Gap of a valence-bond solid of spins 3/2 and 2

An infinite chain repeats the sites A, B, C, D, E, F, of spins 3/2, 3/2, 2, 2, 2, 2. H = Σhᵢ has 3P(3) on AB, 2P(5/2) + 3P(7/2) on BC, P(3) + P(4) on CD, 3P(3) + P(4) on DE, 3P(3) + 2P(4) on EF and 2P(5/2) + 3P(7/2) on FA, where P(J) projects two neighbours on total spin J. Bound the bulk gap Δ.

All bounds are rounded outwards (lower ones down, upper ones up). The percentage width comes from the printed bounds, as does the percentage after “at least”, which is rounded down.

The ground state Ω has n = 1, 2, 2, 2, 2, 2 spin-½ singlets on AB, BC, CD, DE, EF, FA, which caps J at 2, 3/2, 2, 2, 2, 3/2, and is unique by the AKLT argument. With x = Sᵢ·Sᵢ₊₁:
AB: J = 0, 1, 2, 3 has x = −15/4, −11/4, −3/4, 9/4, so h = (4x + 15)(4x + 11)(4x + 3)/1920
BC, FA: J = 1/2, 3/2, 5/2, 7/2 has x = −9/2, −3, −1/2, 3, so h = −(2x + 9)(x + 3)(4x − 19)/210
CD: J = 0, 1, 2, 3, 4 has x = −6, −5, −3, 0, 4, so h = −(x + 6)(x + 5)(x + 3)(3x − 14)/1260
DE: J = 0, 1, 2, 3, 4 has x = −6, −5, −3, 0, 4, so h = −(x + 6)(x + 5)(x + 3)(5x − 21)/630
EF: J = 0, 1, 2, 3, 4 has x = −6, −5, −3, 0, 4, so h = −(x + 6)(x + 5)(x + 3)(19x − 84)/2520

Upper bounds. The single mode ΣuᵢSᵢᶻΩ is orthogonal to Ω. Sᵢᶻ raises a bond's total spin J by at most 1, so the bond costs K|uᵢ − uᵢ₊₁|², with K the product of the top J's probability, the mean squared matrix element and the first penalty. Correlations are ⟨SᵢᶻSⱼᶻ⟩ = (Sᵢ+1)(Sⱼ+1)/3 times −n/(n+2) for each bond between.
bond | J: probability | squared element | K | −n/(n+2)
AB | 0: 1/6, 1: 5/12, 2: 5/12 | 2 → 3: 7/20 | 7/16 | −1/3
BC | 1/2: 1/2, 3/2: 1/2 | 3/2 → 5/2: 7/10 | 7/10 | −1/2
CD | 0: 1/5, 1: 9/20, 2: 7/20 | 2 → 3: 4/5 | 7/25 | −1/2
DE | 0: 1/5, 1: 9/20, 2: 7/20 | 2 → 3: 4/5 | 21/25 | −1/2
EF | 0: 1/5, 1: 9/20, 2: 7/20 | 2 → 3: 4/5 | 21/25 | −1/2
FA | 1/2: 1/2, 3/2: 1/2 | 3/2 → 5/2: 7/10 | 7/10 | −1/2
For uᵢ = (−1)ⁱ a cell has energy 1519/100 and squared norm 2239/57, so Δ ≤ 0.387. Multiplying uᵢ by 2, −1, 6, 5, −1, 3 on A, B, C, D, E, F changes these to 34447/400 and 307451/1140, so Δ ≤ 0.320. Optimizing a plane wave that alters Ω's matrix-product tensors on 1, 2, 3 sites (31, 135, 547 parameters, 1 s) gives Δ ≤ 0.295, 0.253, 0.246 at a phase per cell of 0. On 2 sites, waves with Sᶻ = 0, 1, 2 give 0.253, 0.253, 0.698.

On three sites the penalized spins of the two bonds overlap by 6j symbols. The lowest sectors of h₁ + h₂ with several states in which both bonds can be penalized:
sites | total spin | bond spins | overlaps | least nonzero level
ABC | 1 | 3 × 5/2 | [[√2/10]] | 25E² − 125E + 147 = 0, E = (25 − √37)/10
ABC | 2 | 3 × 5/2,7/2 | [[3√21/35,√7/35]] | 175E³ − 1400E² + 3504E − 2646 = 0, E = 1.407
ABC | 3 | 3 × 5/2,7/2 | [[9√7/35,√70/35]] | 175E³ − 1400E² + 3099E − 1512 = 0, E = 0.6779
BCD | 3/2 | 5/2,7/2 × 3 | [[3√21/35], [√7/35]] | 175E³ − 1050E² + 1868E − 882 = 0, E = 0.7463
BCD | 5/2 | 5/2,7/2 × 3,4 | [[13√14/70,3√30/70], [3√42/70,√10/70]] | 6125E⁴ − 42875E³ + 96080E² − 73400E + 14112 = 0, E = 0.2866
BCD | 7/2 | 5/2,7/2 × 3,4 | [[2√105/35,4/7], [√70/14,√6/14]] | 245E³ − 1715E² + 3552E − 1998 = 0, E = 0.9112
CDE | 2 | 3,4 × 3,4 | [[1/2,3√7/70], [3√7/70,1/70]] | 30625E⁴ − 183750E³ + 342950E² − 256350E + 66528 = 0, E = 0.6318
CDE | 3 | 3,4 × 3,4 | [[7/10,√21/14], [√21/14,1/14]] | 1225E⁴ − 7350E³ + 12368E² − 7311E + 1080 = 0, E = 0.2182
CDE | 4 | 3,4 × 3,4 | [[1/2,√77/14], [√77/14,3/14]] | 49E³ − 294E² + 472E − 215 = 0, E = 0.8050
DEF | 2 | 3,4 × 3,4 | [[1/2,3√7/70], [3√7/70,1/70]] | 0.9551
DEF | 3 | 3,4 × 3,4 | [[7/10,√21/14], [√21/14,1/14]] | 2450E⁴ − 22050E³ + 57858E² − 52749E + 12960 = 0, E = 0.3863
DEF | 4 | 3,4 × 3,4 | [[1/2,√77/14], [√77/14,3/14]] | 98E³ − 882E² + 2266E − 1605 = 0, E = 1.177
EFA | 3/2 | 3 × 5/2,7/2 | [[3√21/35,√7/35]] | 175E³ − 1400E² + 3504E − 2646 = 0, E = 1.407
EFA | 5/2 | 3,4 × 5/2,7/2 | [[13√14/70,3√42/70], [3√30/70,√10/70]] | 12250E⁴ − 122500E³ + 406405E² − 506580E + 169344 = 0, E = 0.5171
EFA | 7/2 | 3,4 × 5/2,7/2 | [[2√105/35,√70/14], [4/7,√6/14]] | 490E³ − 4900E² + 14817E − 13770 = 0, E = 1.866
FAB has the same least levels as ABC.
Over all sectors, listed or not, the nonzero levels are at least 0.6779 on ABC and FAB; 0.2865 on BCD; 0.2182 on CDE; 0.3863 on DEF; 0.517 on EFA. As H² ≥ Σ(hᵢ + hᵢ₊₁)² − Σhᵢ², and h² is at most its largest weight times h, H² ≥ γH holds with γ, set by DE, equal to 0.2182 + 0.3863 − 3, which is not positive.

Lower bounds. Let εₘ be the least nonzero level of m consecutive terms with open ends. Terms more than 1 apart commute, so their products are ≥ 0, and ‖h‖ ≤ 3. Squaring the block and adding its translates, as Knabe did, then gives Δ ≥ (mεₘ − 3)/(m − 1), which no length below makes positive. More flexibly, a semidefinite program makes Σᵢⱼhᵢhⱼ/(m − |i − j|) − γΣhᵢ/m + Y⊗1 − 1⊗Y ≥ 0 on the block, where Y acts on the excited states of m − 1 terms, within each total spin. Over all translates Y cancels and only distant products are missing, so H² ≥ γH and Δ ≥ γ.
m | largest matrix | εₘ ≥ | its total spin and sites | unknowns in Y | γ | seconds
2 | 5 | 0.2182 | 3, CDE | 11 | fails (≈ −1.2) | 0.07
3 | 17 | 0.2151 | 3/2, BCDE | 158 | 0.0330 | 0.4
4 | 60 | 0.2340 | 3, ABCDE | 2289 | 0.216 | 5
5 | 216 | 0.2362 | 1, FABCDE | – | not run | 0.9

What mattered at m = 3. Each version of that inequality is limited by a worst block state (uncertified), whose products at distance 0, 1, … add up to about the best γ, in units of its energy. With Y = 0 it has 2, 58, 40% of its energy on successive terms, whereas Y forces equal shares, on average over where the block starts.
version | % of its energy in the leading parts of h | products by distance | γ
Y = 0 | DE(3): 42, EF(3): 38, DE(4): 16, CD(3): 2, the rest: 2 | 2.620, −3.300, 0.258 | none
no products beyond distance 1 | FA(5/2): 20, EF(3): 19, CD(3): 14, DE(3): 14, the rest: 33 | 2.289, −2.918 | none
full | CD(3): 41, DE(3): 14, BC(5/2): 13, EF(3): 11, the rest: 21 | 1.8750, −2.0035, 0.1615 | 0.0330

So 0.216 ≤ Δ ≤ 0.246, a width of 12% of the upper bound. The bound from the best explicit u above is too high by at least 30%.